The one-dimensional soft-Coulomb model of H₄

Four electrons on a continuous line repel by w(r) = 1/√(r² + 0.25), in atomic units. Fixed nuclei of charges 1, 1, 1 and 1 at x = −3.25, −0.25, 1.25 and 3.25 attract each with v(x) = −1/√((x + 3.25)² + 0.25) − 1/√((x + 0.25)² + 0.25) − 1/√((x − 1.25)² + 0.25) − 1/√((x − 3.25)² + 0.25). E is the lowest singlet. Nuclear repulsion is not included.

Bounds, including those on v, orbital energies and Onsager's cost, are rounded outwards (lower ones down, upper ones up). Gaps and the percentage recovered come from the printed numbers.

Cutting the line at ±10 with Neumann conditions can only lower E, and v ≥ −0.435 outside. With one, two, three or four electrons out there, their repulsion dropped and the rest bounded as below, the energy is at least −6.132 − 0.435 = −6.567, −4.724 − 2 × 0.435 = −5.594, −2.793 − 3 × 0.435 = −4.098 or −4 × 0.435 = −1.740. So a lower bound for |x| < 10 holds on the whole line, up to −6.567.

At the nuclei, v(−3.25) = −2 − 1/√9.25 − 1/√20.5 − 1/√42.5 = −2.703, v(−0.25) = −1/√9.25 − 2 − 1/√2.5 − 1/√12.5 = −3.244, v(1.25) = −1/√20.5 − 1/√2.5 − 2 − 1/√4.25 = −3.338 and v(3.25) = −1/√42.5 − 1/√12.5 − 1/√4.25 − 2 = −2.921. Inside the cuts, orbitals 1 to 5 have energies of at least −2.793, −2.262, −1.951, −1.740, −1.104. Dropping w gives E ≥ −2 × 2.793 − 2 × 2.262 = −10.110.

Onsager: w is positive definite, so the four electrons with countercharges 0.8, 0.8, 0.8 and 0.8 at −3.25, −0.25, 1.25 and 3.25 have energy ≥ 0, self-terms included. In place of their repulsion, v becomes −0.2/√((x + 3.25)² + 0.25) − 0.2/√((x + 0.25)² + 0.25) − 0.2/√((x − 1.25)² + 0.25) − 0.2/√((x − 3.25)² + 0.25), at a cost of ½(4 + 0.8² + 0.8² + 0.8² + 0.8²)w(0) + 0.64w(1.5) + 0.64w(2) + 0.64w(3) + 0.64w(3.5) + 0.64w(4.5) + 0.64w(6.5) ≤ 7.907. The new levels inside the cuts give E ≥ −2 × 0.496 − 2 × 0.318 − 7.907 = −9.535, recovering 18% of w's effect (about 3.12).

A preliminary trial state gives E ≤ −6.96. Bazley's inequality w ≥ P[P(w + c)⁻¹P]⁻¹P − c holds for any projection P and shift c > 0. If P keeps the orbital products with energy under the cutoff −6.96 + 6c, all others stay at or above −6.96, and a finite matrix gives the bound. Projected singly, the pairs in the orbitals (1,1,2,2), even or odd under exchange, would trade means for harmonic means:
pair | number | ⟨w⟩ | 1/⟨1/(w + 0.02)⟩ − 0.02
(1,1) even | 1 | 1.080 | 0.818
(1,2) odd | 3 | 0.718 − 0.216 ≈ 0.502 | 0.418
(1,2) even | 1 | 0.718 + 0.216 ≈ 0.934 | 0.655
(2,2) even | 1 | 0.794 | 0.468
First order is about −10.110 + 1.080 + 3 × 0.502 + 0.934 + 0.794 ≈ −5.796. The cutoff −6.84 keeps 132 singlets and gives −7.043. The best trial state's main configurations in the first eight orbitals have these uncertified weights.
orbitals | energy | in that matrix's lowest state | in the best trial state
(1,1,2,3) | −2 × 2.793 − 2.262 − 1.951 = −9.799 | 0.4280 | 0.4128
(1,1,2,4) | −2 × 2.793 − 2.262 − 1.740 = −9.588 | 0.2014 | 0.1949
(1,1,3,3) | −2 × 2.793 − 2 × 1.951 = −9.488 | 0.0948 | 0.0875
(1,1,2,2) | −2 × 2.793 − 2 × 2.262 = −10.110 | 0.0813 | 0.0782
(1,1,4,4) | −2 × 2.793 − 2 × 1.740 = −9.066 | 0.0348 | 0.0340
(1,1,3,5) | −2 × 2.793 − 1.951 − 1.104 = −8.641 | 0.0271 | 0.0294
(1,1,3,4) | −2 × 2.793 − 1.951 − 1.740 = −9.277 | 0.0277 | 0.0275
all others | – | 0.1049 | 0.1357

Rayleigh–Ritz with walls at ±10 gives upper bounds, and gaps are relative to w's effect, 3.12.
c | cutoff | Neumann states | lower | upper | gap | time
0.02 | −6.84 | 132 | −7.043 | −6.971 | 2.3% | 0.10 s
0.2 | −5.76 | 355 | −7.016 | −6.984 | 1.0% | 0.21 s
0.5 | −3.96 | 1283 | −7.002 | −6.989 | 0.42% | 1.3 s
At the fixed cutoff −5.76, c = 0.01 gives −7.024, c = 0.1 gives −7.019, c = 0.2 gives −7.016 and c = 0.22 gives only the omitted states' −5.76 − 6 × 0.22 = −7.08. Altogether −7.002 ≤ E ≤ −6.989.

Moving the four nuclei gives:
spacings | nuclear repulsion | that plus E
2, 0.5, 1 | 4.1012 | [−4.769, −4.740]
2.5, 1, 1.5 | 2.7932 | [−4.985, −4.950]
3, 1.5, 2 | 2.1034 | [−4.899, −4.885]
3.5, 2, 2.5 | 1.6868 | [−4.803, −4.786]
4.5, 3, 3.5 | 1.2098 | [−4.7112, −4.7084]
So along this path the total has a local minimum between (2, 0.5, 1) and (3, 1.5, 2).